The bottom of a frustrated band on an infinite decorated chain of four sites per cell

The operator cᵢ† puts a particle on site i. H is the sum of h over all shifts of the site numbers by multiples of 4. Enclose the lowest one-particle energy E₀ for
  (a) h = (−c₁†c₄ − c₁†c₆ + c₂†c₃ + c₂†c₄ − 2c₂†c₆ + c₃†c₄ − c₃†c₅ + c₄†c₆ + h.c.) − c₁†c₁ + c₂†c₂ + c₃†c₃ − c₄†c₄
  (b) h = (c₁†c₄ − c₁†c₆ + c₂†c₃ − c₂†c₄ − 2c₂†c₆ − 2c₃†c₄ + c₃†c₅ − 2c₄†c₆ + h.c.) + 2c₁†c₁ + c₂†c₂ + c₃†c₃ + c₄†c₄
  (c) h = (c₁†c₄ − c₁†c₆ − 2c₂†c₃ − 2c₂†c₄ − 2c₂†c₆ + c₃†c₄ − c₃†c₅ − c₄†c₆ + h.c.) + 2c₁†c₁ − c₂†c₂ − c₃†c₃ + c₄†c₄
  (d) h = (−2c₁†c₄ − c₁†c₆ − 2c₂†c₃ + 2c₂†c₄ − 2c₂†c₆ − c₃†c₄ − 2c₃†c₅ − 2c₄†c₆ + h.c.) − c₁†c₁ + 2c₂†c₂

Bounds are rounded outwards (lower ones down, upper ones up). Percentages come from the rounded numbers as printed.

(a) For amplitudes that gain a phase z = exp(ik) per cell, H becomes
  [−1, −z, −z⁻¹, −1]
  [−z⁻¹, 1 − 2z − 2z⁻¹, 1, 1 + z⁻¹]
  [−z, 1, 1, 1]
  [−1, 1 + z, 1, −1]
Making every hopping negative can only lower E₀, as replacing ψ by |ψ| shows. The least ratio Hψ/ψ of any positive ψ is then a lower bound (Barta). With all hoppings negative and z = 1, (4, 8, 3, 6) goes to (−21, −43, −15, −29), so E₀ ≥ −43/8 ≥ −5.38.

With the true signs, and x = cos k in [−1, 1], the leading minors of H + 4.3 are
  3.3
  −13.2x + 16.49 ≥ 3.29, least at x = 1
  4x² − 65.96x + 76.797 ≥ 14.837, least at x = 1
  −2.8x² − 194.448x + 198.0701 ≥ 0.8221, least at x = 1
The last is never negative and the others are positive, so by Sylvester's criterion E₀ ≥ −4.3. But det(H + 4.2) = −3.2x² − 176.672x + 174.8096 is −5.0624 at x = 1, so a level lies below −4.2.

Hence −4.3 ≤ E₀ ≤ −4.2, a gap of 2.4% of the upper bound's depth below the spectrum's mean (at 0). Numerically (uncertified) E₀ ≈ −4.2870, so the upper bound has 87% of the slack.

(b) Now H(z) is
  [2, −z, z⁻¹, 1]
  [−z⁻¹, 1 − 2z − 2z⁻¹, 1, −1 − 2z⁻¹]
  [z, 1, 1, −2]
  [1, −1 − 2z, −2, 1]
With all hoppings negative and z = 1, (3, 9, 4, 6) goes to (−13, −52, −20, −32), so E₀ ≥ −52/9 ≥ −5.78.

With the true signs, the leading minors of H + 4.7 are
  6.7
  −26.8x + 37.19 ≥ 10.39, least at x = 1
  −4x² − 148.76x + 201.583 ≥ 48.823, least at x = 1
  9.2x² − 818.492x + 824.4231 ≥ 15.1311, least at x = 1
So E₀ ≥ −4.7. But det(H + 4.6) = 9.6x² − 773.744x + 757.3856 is −6.7584 at x = 1, so a level lies below −4.6.

Hence −4.7 ≤ E₀ ≤ −4.6, a gap of 1.7% of the upper bound's depth below the spectrum's mean (at 5/4). Numerically E₀ ≈ −4.6321, so the lower bound has 68% of the slack.

(c) Now H(z) is
  [2, −z, −z⁻¹, 1]
  [−z⁻¹, −1 − 2z − 2z⁻¹, −2, −2 − z⁻¹]
  [−z, −2, −1, 1]
  [1, −2 − z, 1, 1]
With all hoppings negative and z = 1, (2, 9, 4, 4) goes to (−13, −67, −28, −29), so E₀ ≥ −67/9 ≥ −7.45.

With the true signs, the leading minors of H + 6.8 are
  8.8
  −35.2x + 50.04 ≥ 14.84, least at x = 1
  −8x² − 200.16x + 253.232 ≥ 45.072, least at x = 1
  −38.4x² − 1650.208x + 1719.3296 ≥ 30.7216, least at x = 1
So E₀ ≥ −6.8. But det(H + 6.7) = −37.6x² − 1581.132x + 1604.5351 is −14.1969 at x = 1, so a level lies below −6.7.

Hence −6.8 ≤ E₀ ≤ −6.7, a gap of 1.4% of the upper bound's depth below the spectrum's mean (at 1/4). Numerically E₀ ≈ −6.7325, so the lower bound has 68% of the slack.

(d) Now H(z) is
  [−1, −z, −2z⁻¹, −2]
  [−z⁻¹, 2 − 2z − 2z⁻¹, −2, 2 − 2z⁻¹]
  [−2z, −2, 0, −1]
  [−2, 2 − 2z, −1, 0]
With all hoppings negative and z = 1, (3, 5, 3, 4) goes to (−22, −35, −20, −29), so E₀ ≥ −22/3 ≥ −7.34.

With the true signs, the leading minors of H + 5 are
  4
  −16x + 27 ≥ 11, least at x = 1
  −16x² − 64x + 99 ≥ 19, least at x = 1
  −96x² − 128x + 232 ≥ 8, least at x = 1
So E₀ ≥ −5. But det(H + 4.9) = −94.4x² − 112.476x + 199.5891 is −7.2869 at x = 1, so a level lies below −4.9.

Hence −5 ≤ E₀ ≤ −4.9, a gap of 1.9% of the upper bound's depth below the spectrum's mean (at 1/4). Numerically E₀ ≈ −4.9491, so the lower bound has 51% of the slack.